Weighted clusters for the spin-1/2 XXZ model on the square-hexagon-dodecagon lattice with centred dodecagons, J = (1, 1, 1, 1), Δ = 0.5

Spins 1/2 sit on the infinite square-hexagon-dodecagon lattice with centred dodecagons. Its 2D cell has 13 sites (A, B1 to B12), and B9(1,−1) is B9 shifted by (1,−1) cells. Each cell's 30 bonds form four symmetry classes:
class 1, J₁ = 1: B1–B3, B2–B9(1,−1), B4–B5, B6–B8(1,−1), B7–B12(0,−1), B10–B11(0,−1) (making dimers)
class 2, J₂ = 1: B1–B5, B2–B6, B3–B4, B7–B10, B8–B9, B11–B12 (making dimers)
class 3, J₃ = 1: B1–B2, B3–B7(1,0), B4–B8(1,0), B5–B11, B6–B10, B9–B12 (making dimers)
class 4, J₄ = 1: A–B1, A–B2, A–B3(−1,0), A–B4(−1,0), A–B5, A–B6, A–B7, A–B8, A–B9, A–B10, A–B11, A–B12 (spokes, making twelve-arm stars)
H = Σ J (SˣᵢSˣⱼ + SʸᵢSʸⱼ + Δ SᶻᵢSᶻⱼ) counts each bond once, with Δ = 0.5 and ħ = 1. Bound the ground-state energy per site, e.

Bounds are rounded outwards (lower ones down, upper ones up). Gaps and percentages come from the printed numbers.

Let t₁, t₂, t₃, t₄ be the means of ⟨SˣSˣ + SʸSʸ⟩ over each class and z₁, z₂, z₃, z₄ those of ⟨SᶻSᶻ⟩ over each class. Then e = (6/13)t₁ + (6/13)t₂ + (6/13)t₃ + (12/13)t₄ + (3/13)z₁ + (3/13)z₂ + (3/13)z₃ + (6/13)z₄. One bond splits by its total Sᶻ, with levels −0.625, 0.375, 0.125. Term by term, e ≥ −(30/13) × 0.625 > −1.4424.

Any state bounds e from above. These repeat a unit along the given cell vectors, perhaps with commuting or disjoint gates on top, so that interval arithmetic can evaluate them on the infinite lattice.
optimized unit | repeated by | e ≤
26 unentangled spins | (1,0) (1,−2) | −0.3722
26 spins with 60 commuting gates exp(−iθSᶻSᶻ), one a bond, in local axes | (1,0) (1,−2) | −0.4552
two 13-site clusters | (1,0) (1,−2) | −0.4394
two 13-site clusters joined by six 4-site gates | (1,0) (1,−2) | −0.4698

For Anderson's cluster bound, spread one cell's total couplings, 6 for t₁, 6 for t₂, 6 for t₃, 12 for t₄, 3 for z₁, 3 for z₂, 3 for z₃ and 6 for z₄, over the matching terms in a cluster, to make an operator W. Averaged over its symmetry copies, ⟨W⟩ = 13e in the ground state, so e ≥ λ/13 for its lowest eigenvalue λ. The weights can be tuned, and other terms added with weights that cancel over equivalent places, since neither changes that average. These are five of 38 clusters tried with tuned weights, each the best trade-off of bound and simplicity in its size range, except IV, picked as a weaker contrast:
I, a triangle with four of its twelve neighbours: A, B1, B5, B2, B11, B3, B4
II, B1 with its four neighbours and four further sites: B1, B2, A, B5, B3, B4, B7(1,0), A(1,0), B11
III, a class-2 bond with its five neighbours and five further sites: B1, B5, A, B3, B4, A(1,0), B2, B11, B7(1,0), B8(1,0), B10(0,1), B9(1,−1)
IV, a class-1 bond with its six neighbours and four further sites: B1, B3, B4, B5, B2, B7(1,0), A, A(1,0), B11, B8(1,0), B10, B6(1,0)
V, a class-2 bond with its five neighbours and seven further sites: B1, B5, A, B3, B4, A(1,0), B2, B11, B7(1,0), B8(1,0), B6, B12, B10(0,1), B9(1,−1)

The table has certified lower bounds on e, with the number of free weights in brackets. The gap is from a row's best bound to the best trial state's energy, relative to that energy's magnitude, 0.4698.
cluster | sites | bonds by class | equal weights | tuned weights | added pair terms | added four-site terms | gap | seconds
I | 7 | 2+2+2+4 | −0.6149 | −0.5313 (4) | none free | −0.5312 (5) | 13% | 0.3
II | 9 | 2+2+3+7 | −0.6140 | −0.5248 (20) | −0.5221 (44) | not run | 11% | 1
III | 12 | 4+2+4+8 | −0.6204 | −0.5160 (12) | −0.5090 (34) | not run | 8.3% | 5
IV | 12 | 2+2+4+10 | −0.6168 | −0.5214 (12) | −0.5173 (28) | not run | 10% | 4
V | 14 | 4+4+4+10 | −0.5585 | −0.5089 (16) | −0.5038 (46) | not run | 7.2% | 21
On V, tuned weights close 56% of the gap from −0.5585 and added pair terms 5.7%.

Number the sites of I from 1 to 7. Each row's terms share its weight evenly.
for | terms | equal weight | mean in a ground state of that W | tuned weight
t₁ | 2–6, 3–7 | 6 | −0.326 | 6
t₂ | 2–3 | 3 | −0.315 | 5.92
t₂ | 6–7 | 3 | −0.354 | 0.08
t₃ | 2–4, 3–5 | 6 | −0.105 | 6
t₄ | 1–2, 1–3 | 6 | −0.025 | 8.92
t₄ | 1–4, 1–5 | 6 | −0.308 | 3.08
z₁ | 2–6, 3–7 | 3 | −0.132 | 3
z₂ | 2–3 | 1.5 | −0.126 | 2.23
z₂ | 6–7 | 1.5 | −0.149 | 0.77
z₃ | 2–4, 3–5 | 3 | −0.040 | 3
z₄ | 1–2, 1–3 | 3 | −0.016 | 4.82
z₄ | 1–4, 1–5 | 3 | −0.142 | 1.18
Equal weights let t₄ be −0.308 on 1–4 but −0.025 on the equivalent 1–2. Tuning gives these two terms the weights 1.5 and 4.5, and both means become −0.085 in a mixture of the tuned W's lowest states. For total Sᶻ = 1/2, 3/2, 5/2, 7/2, W's lowest levels are −6.9072, −6.4447, −3.7359, 3.7500. With these rounded weights, interval Cholesky factorization proves W ≥ −6.9073, so e ≥ −0.5314. The table's −0.5313 comes from a separate certificate, with the weights tuned to seven decimals.

The best lower bound is the table's entry for V with added pair terms, whose certificate isn't printed. So −0.5038 ≤ e ≤ −0.4698, which is 0.0976 to 0.1316 below the unentangled state's −0.3722. Diagonalizing 13 sites with periods (1,0) (0,1) gives an uncertified −0.4841.
uncertified mean | optimum of cluster V | best trial state | difference × coefficient in e
t₁ | −0.3061 | −0.2798 | 0.0121
t₂ | −0.2292 | −0.2604 | −0.0144
t₃ | −0.2139 | −0.2319 | −0.0083
t₄ | −0.0861 | −0.0533 | 0.0303
z₁ | −0.1104 | −0.0832 | 0.0063
z₂ | −0.0750 | −0.0740 | 0.0002
z₃ | −0.0670 | −0.0635 | 0.0008
z₄ | −0.0439 | −0.0289 | 0.0069
The last column adds up to 0.0339, which differs from cluster V's gap of 0.0340 owing to rounding.

Retuning cluster III, without added terms, at other values of Δ gives these bounds, beside some of its uncertified means:
Δ | e ≥ | z₁ | z₂ | z₃ | z₄
−0.1 | −0.4318 | −0.08 | −0.06 | −0.05 | −0.02
0.1 | −0.4561 | −0.09 | −0.07 | −0.06 | −0.03
0.3 | −0.4844 | −0.10 | −0.08 | −0.06 | −0.04
0.7 | −0.5506 | −0.12 | −0.09 | −0.08 | −0.05
0.9 | −0.5881 | −0.13 | −0.10 | −0.09 | −0.05
1.3 | −0.6722 | −0.16 | −0.13 | −0.11 | −0.05
Used as a trial state at another Δ, the original ground state has energy e + ((6/13)z₁ + (6/13)z₂ + (6/13)z₃ + (12/13)z₄)(Δ − 0.5), which can't be below that row's bound. Since e ≤ −0.4698, Δ = 1.3 gives (6/13)z₁ + (6/13)z₂ + (6/13)z₃ + (12/13)z₄ ≥ (−0.6722 + 0.4698)/0.8 ≥ −0.253 and Δ = −0.1 gives (6/13)z₁ + (6/13)z₂ + (6/13)z₃ + (12/13)z₄ ≤ (−0.4318 + 0.4698)/(−0.6) ≤ −0.063.